Closed-form bounds for a 15-site piece of the square lattice in the Hubbard model

The sites, with one orbital each, lie on a square grid:

     1   2
 3   4   5
 6   7   8   9  10
        11  12  13
        14  15

The 20 nearest-neighbour bonds are 1–2, 3–4–5, 6–7–8–9–10, 11–12–13, 14–15, 1–4, 2–5, 3–6, 4–7, 5–8, 8–11, 9–12, 10–13, 11–14 and 12–15. The Hamiltonian is H = −t Σ hᵢⱼ + U Σ nᵢ↑nᵢ↓, where hᵢⱼ = Σσ (c†ᵢσ cⱼσ + h.c.) hops along a bond. Here t = 1 and U = 3, so energies are in units of t.

We bracket E₀, the lowest energy of this finite lattice model with 15 electrons, from the bond graph and its spectrum. Working figures are rounded, while bounds come from interval arithmetic.

Bounds are rounded outwards (lower ones down, upper ones up), and working figures to the nearest. Gaps and percentages come from the printed bounds, and a percentage after “at least” is rounded down.

The graph is bipartite, with the eight sites 1, 3, 5, 7, 9, 11, 13 and 15 on one sublattice and seven on the other, so by Lieb's theorem the ground state has spin 1/2. Its adjacency matrix A has five zero eigenvalues, and the others are ±x, where y = x² solves y⁵ − 20y⁴ + 140y³ − 424y² + 576y − 288 = 0. So x = 2.9335, 2.4495, 1.4142 (twice) and 1.1809. Dropping the repulsion gives E₀ ≥ −2Σx ≥ −18.785.

Langer and Mattis's bound splits H − 11.25 by spin, into two copies of Tσ + 0.75Σsᵢ(nᵢσ − ½), where Tσ is one spin's hopping and sᵢ = 2nᵢ,−σ − 1 = ±1 is conserved. With s the diagonal matrix of those signs, each is at least −½tr√(A² + 0.5625 − 0.75(As + sA)). Changing sign on one sublattice reverses only the last term, so by concavity it can be dropped:
E₀ ≥ 11.25 − tr√(A² + 0.5625) ≈ 11.25 − 2(3.0279 + 2.5617 + 2×1.6008 + 1.3989) − 5×0.75 = −12.8802, and the certified bound is E₀ ≥ −12.881.

Counting closed walks avoids the eigenvalues. From tr A² = 40, Jensen's inequality gives E₀ ≥ 11.25 − 15√(8/3 + 0.5625) ≥ −15.705. The graph has 20 bonds, 38 two-bond paths, 72 three-bond paths, 16 three-armed stars, six 4-cycles, 24 tailed 4-cycles and four 6-cycles, so tr A⁴ = 2×20 + 4×38 + 8×6 = 240 and tr A⁶ = 2×20 + 12×38 + 6×72 + 12×16 + 48×6 + 12×24 + 12×4 = 1744. The Gauss rule with these moments of y = x² has nodes at the roots of 25y² − 207y + 152, 0.8144 and 7.4656, with weights 10.8227 and 4.1773. It can only overestimate √(y + 0.5625), whose fourth derivative is negative, so E₀ ≥ −13.286, which recovers 86% of the 2.824 that Jensen lost.

For upper bounds, let the two spins fill the negative levels of −A with opposite staggered potentials ±Δ. At Δ = 1, with ω = √(x² + Δ²), each eigenvalue ±x contributes −x²/ω to the hopping energy and Δ/ω to the total staggered moment.

x | eigenvalues | ω | x²/ω | Δ/ω
2.9335 | 2 | 3.099 | 2.777 | 0.323
2.4495 | 2 | 2.646 | 2.268 | 0.378
1.4142 | 4 | 1.732 | 1.155 | 0.577
1.1809 | 2 | 1.547 | 0.901 | 0.646
0.0000 | 5 | 1.000 | 0.000 | 1.000

The hopping energy is −16.512, and the moment per site is m = 0.6668. Each site's double occupancy is (1 − mᵢ²)/4, and uneven moments only lower the total, so this spin-density wave's repulsion is at most 11.25(1 − m²) ≈ 6.248, and E₀ ≤ −10.263. A self-consistent unrestricted determinant reaches −10.298, with |n↑ − n↓| = 0.72 (1, 3, 13, 15), 0.70 (2, 6, 10, 14), 0.65 (5, 7, 9, 11), 0.59 (4, 12) and 0.48 (8) on the sites in brackets.

A product of singlets puts the two-electron ground state on 2–5, 3–6, 4–7, 8–9, 10–13, 11–14 and 12–15 (1.5 − √6.25 = −1.0000 each), and leaves one electron on site 1. The other 13 bonds average to zero, so E₀ ≤ −7.000.

With the unrestricted determinant, −12.881 ≤ E₀ ≤ −10.298, a gap of 25% of that state's binding energy from separate sites. A matrix-product state of bond dimension 200 reaches −11.226, so at least 35% of that gap is on the upper side. Redoing the closed-form constructions at other U gives:

U | E₀ ≥ | ≤ spin-density wave | ≤ product of singlets | gap to the best of these
0.5 | −17.582 | −17.141 | −12.358 | 2.6%
1 | −16.472 | −15.555 | −10.930 | 5.9%
2 | −14.517 | −12.645 | −8.652 | 15%
4 | −11.514 | −8.463 | −5.798 | 36%
8 | −7.869 | −4.761 | −3.304 | 65%
16 | −4.614 | −2.468 | −1.723 | 87%